A lower bound worked in full for the 1-fluoroallyl radical (H₂CCHCHF) with C1–C2 at 2.4 Å, (3e, 3o)

The model geometry is planar Cs, with these bond lengths in Å: C1–C2 1.39; C2–C3 1.38; C3–F 1.33; C1–H1 1.09; C1–H2 1.09; C2–H3 1.09; C3–H4 1.09. Angles: C3–C2–C1 124°, F–C3–C2 121°, H3–C2–C1 119°, H1–C1–C2 122°, H2–C1–C2 121°, H4–C3–C2 126°. Dihedrals: F–C3–C2–C1 180°, C3–C2–C1–H1 0°. From there C1–C2 is set to 2.4 Å, the pieces moving rigidly. H is the Coulomb Hamiltonian of 3 electrons in the 3 natural orbitals of a ²A″ CASSCF/6-31G solution, with 14 inner orbitals (12 a′, 2 a″) kept full.

Orbitals (Cs labels; main atomic weights):
1 (a′): σ(C1–C2); C2 2p 40%, C1 2p 37%
2 (a″): C1 2pπ
3 (a′): σ*(C1–C2); C1 2p 36%, C2 2p 35%

With E_pq = Σ_σ a†_pσ a_qσ, and leaving out the constant energy of the nuclei and inner orbitals, H = Σ h_pq E_pq + ½ Σ (pq|rs)(E_pq E_rs − δ_qr E_ps). The integrals below, rounded to whole millihartrees (mEh), define this finite model, whose lower bounds say nothing about the continuum. Those not related to them by permutation symmetry are zero.
h₁₁ = −1252, h₂₂ = −1122, h₃₃ = −1058, h₁₃ = 122
(11|11) = 470, (22|22) = 566, (33|33) = 492, (11|22) = 373, (11|33) = 471, (22|33) = 396
(12|12) = 23, (13|13) = 171, (23|23) = 27
(11|13) = 3, (12|23) = −24, (13|22) = −141, (13|33) = −2

Enclose its lowest doublet energy E by a trial state and a certificate short enough to check.

Energy bounds are rounded outwards (lower ones down, upper ones up), and floors on eigenvalues and the certificate's constant are rounded down. Gaps come from the printed energies.

The determinant Φ with occupations |210⟩ has E₀ = 2h₁₁ + h₂₂ + (11|11) + 2(11|22) − (12|12) = −2433. These orthogonal functions have its spin:
E₃₁²Φ/2, with coupling to Φ (13|13) = 171, lies −2h₁₁ + 2h₃₃ − (11|11) + (33|33) − 2(11|22) + 2(22|33) + (12|12) − (23|23) = 452 above it
E₃₂E₂₁Φ, with squared norm 2 and coupling to Φ h₁₃ + (11|13) + (12|23) + (13|22) = −40
On Φ and these, H − E₀ has the lower triangle [0; 171, 452; −40, 27, 342]. The coefficients 1, −0.34, 0.11 give E ≤ −2433 − 70.7102/1.1398 ≤ −2495.03. Full CI, which is numerically exact, gives E ≤ −2499.037, so the correlation energy E₀ − E is 66.037 mEh.

On 3 electrons, H is a sum over pairs of K = (h + h′)/2 + v, where h and h′ act on the pair's two electrons and v is their repulsion. A doublet has on average 1.5 singlet and 1.5 triplet pairs. Each costs at least K's lowest eigenvalue for its spin (the D condition). The normalized pair 11 has 2×(−1252)/2 + 470 = −782.0, and 12 has (−1252 − 1122)/2 + 373 ± 23. Here are K's blocks, as rounded lower triangles, each with a floor on its eigenvalues that was proved by exact elimination.
Singlet 11, 13, 22, 33: [−782.0; 90.5, −513.0; 23.0, −33.9, −556.0; 171.0, 83.4, 27.0, −566.0] ≥ −881.3
Singlet 12, 23: [−791.0; −104.0, −667.0] ≥ −850.1
Triplet 12, 23: [−837.0; 56.0, −721.0] ≥ −859.7
Triplet 13: −855.0
So E ≥ −1.5×881.3 − 1.5×859.7 = −2611.5, a gap of 170% of the correlation energy.

Holes give the Q condition. The full shell has the Fock elements F₁₁ = −1252 + 470 + 2×373 − 23 + 2×471 − 171 = 712, F₂₂ = −1122 + 566 + 2×373 − 23 + 2×396 − 27 = 932, F₃₃ = −1058 + 492 + 2×471 − 171 + 2×396 − 27 = 970 and F₁₃ = −135, and the energy tr(h + F) = −818. Its 3 holes have −F for h and the same repulsion, and form 1.5 singlet and 1.5 triplet pairs.
Singlet 11, 13, 22, 33: [−242.0; 99.7, −199.0; 23.0, −33.9, −366.0; 171.0, 92.6, 27.0, −478.0] ≥ −573.3
Singlet 12, 23: [−426.0; −97.5, −528.0] ≥ −587.1
Triplet 12, 23: [−472.0; 49.5, −582.0] ≥ −601.0
Triplet 13: −541.0
So E ≥ −818 − 1.5×587.1 − 1.5×601.0 ≥ −2600.2, a gap of 153%.

Subtracting squares first does better. Let γ_pq = ⟨E_pq⟩ and Γ_pq,rs = Σ_στ ⟨a†_pσ a†_qτ a_sτ a_rσ⟩ = Γ_qp,sr = Γ_rs,pq in a real state, so that ⟨H⟩ = Σ h_pq γ_pq + ½ Σ (pr|qs) Γ_pq,rs. ‖B‖² is ⟨B†B⟩ summed over any spin components, P†_pq = a†_p↑a†_q↓ + a†_q↑a†_p↓ (one term if p = q), and σ_pq = a†_p σ a_q with Pauli's matrices.
s₁ = ‖P†₁₁ + 0.77P†₁₃ + 0.36P†₃₃‖² = 2.3154 − 1.5929γ₁₁ − 0.7225γ₃₃ − 2.0944γ₁₃ + 0.5Γ₁₁,₁₁ + 0.5929Γ₁₃,₁₃ + 0.5929Γ₁₃,₃₁ + 0.0648Γ₃₃,₃₃ + 1.54Γ₁₁,₁₃ + 0.36Γ₁₁,₃₃ + 0.5544Γ₁₃,₃₃
s₂ = ‖σ₁₃ − 0.34σ₃₁ + 0.16σ₂₂‖² = 0.3468γ₁₁ + 0.0768γ₂₂ + 3γ₃₃ − 2.2312Γ₁₃,₁₃ − 1.1156Γ₁₃,₃₁ − 0.0768Γ₂₂,₂₂ + 2.04Γ₁₁,₃₃ − 0.4224Γ₁₂,₂₃ − 0.2112Γ₁₂,₃₂
s₃ = ‖P†₁₂ − 0.41P†₂₃‖² = 2.3362 − γ₁₁ − 1.1681γ₂₂ − 0.1681γ₃₃ + 0.82γ₁₃ + Γ₁₂,₁₂ + Γ₁₂,₂₁ + 0.1681Γ₂₃,₂₃ + 0.1681Γ₂₃,₃₂ − 0.82Γ₁₂,₂₃ − 0.82Γ₁₂,₃₂

In ⟨H⟩ − 121.9s₁ − 42.3s₂ − 16.4s₃, these coefficients change:
constant: −2.3154×121.9 − 2.3362×16.4 ≥ −320.57
γ₁₁: −1252 + 1.5929×121.9 − 0.3468×42.3 + 16.4 ≈ −1056.1
γ₂₂: −1122 − 0.0768×42.3 + 1.1681×16.4 ≈ −1106.09
γ₃₃: −1058 + 0.7225×121.9 − 3×42.3 + 0.1681×16.4 ≈ −1094.07
γ₁₃: 244 + 2.0944×121.9 − 0.82×16.4 ≈ 485.86
Γ₁₁,₁₁: 235 − 0.5×121.9 = 174.05
Γ₁₂,₁₂: 373 − 16.4 = 356.6
Γ₁₂,₂₁: 23 − 16.4 = 6.6
Γ₁₃,₁₃: 471 − 0.5929×121.9 + 2.2312×42.3 ≈ 493.11
Γ₁₃,₃₁: 171 − 0.5929×121.9 + 1.1156×42.3 ≈ 145.92
Γ₂₂,₂₂: 283 + 0.0768×42.3 ≈ 286.25
Γ₂₃,₂₃: 396 − 0.1681×16.4 ≈ 393.24
Γ₂₃,₃₂: 27 − 0.1681×16.4 ≈ 24.24
Γ₃₃,₃₃: 246 − 0.0648×121.9 ≈ 238.1
Γ₁₁,₁₃: 6 − 1.54×121.9 ≈ −181.73
Γ₁₁,₃₃: 171 − 0.36×121.9 − 2.04×42.3 ≈ 40.82
Γ₁₂,₂₃: −48 + 0.4224×42.3 + 0.82×16.4 ≈ −16.68
Γ₁₂,₃₂: −282 + 0.2112×42.3 + 0.82×16.4 ≈ −259.62
Γ₁₃,₃₃: −4 − 0.5544×121.9 ≈ −71.58
Sharing each, unrounded, among its equal moments gives new integrals, and a new K.
Singlet 11, 13, 22, 33: [−708.00; 43.28, −436.06; 23.00, −33.94, −533.59; 40.82, 121.16, 27.00, −617.87] ≥ −724.52
Singlet 12, 23: [−717.89; −16.69, −682.59] ≥ −724.54
Triplet 12, 23: [−731.09; 0.00, −731.08] ≥ −731.10
Triplet 13: at least −727.90
So E ≥ −320.57 − 1.5×724.54 − 1.5×731.10 = −2504.03, a gap of 7.6%, and with the short trial state −2504.03 ≤ E ≤ −2495.03.

What each square buys, with the weights optimized afresh each time:
square | E ≥ with those up to it | E ≥ with all but it
s₁ | −2547.3 | −2601.1
s₂ | −2515.1 | −2524.2
s₃ | −2504.0 | −2515.1

A semidefinite program over all squares of aa, a†a† and a†a (DQG) certifies −2502.88 (a gap of 5.8%, in 0.03 s). Adding T1 and T2′, the sums of two squares of cubic operators whose three-electron terms cancel, gives −2499.038 (exact but for rounding).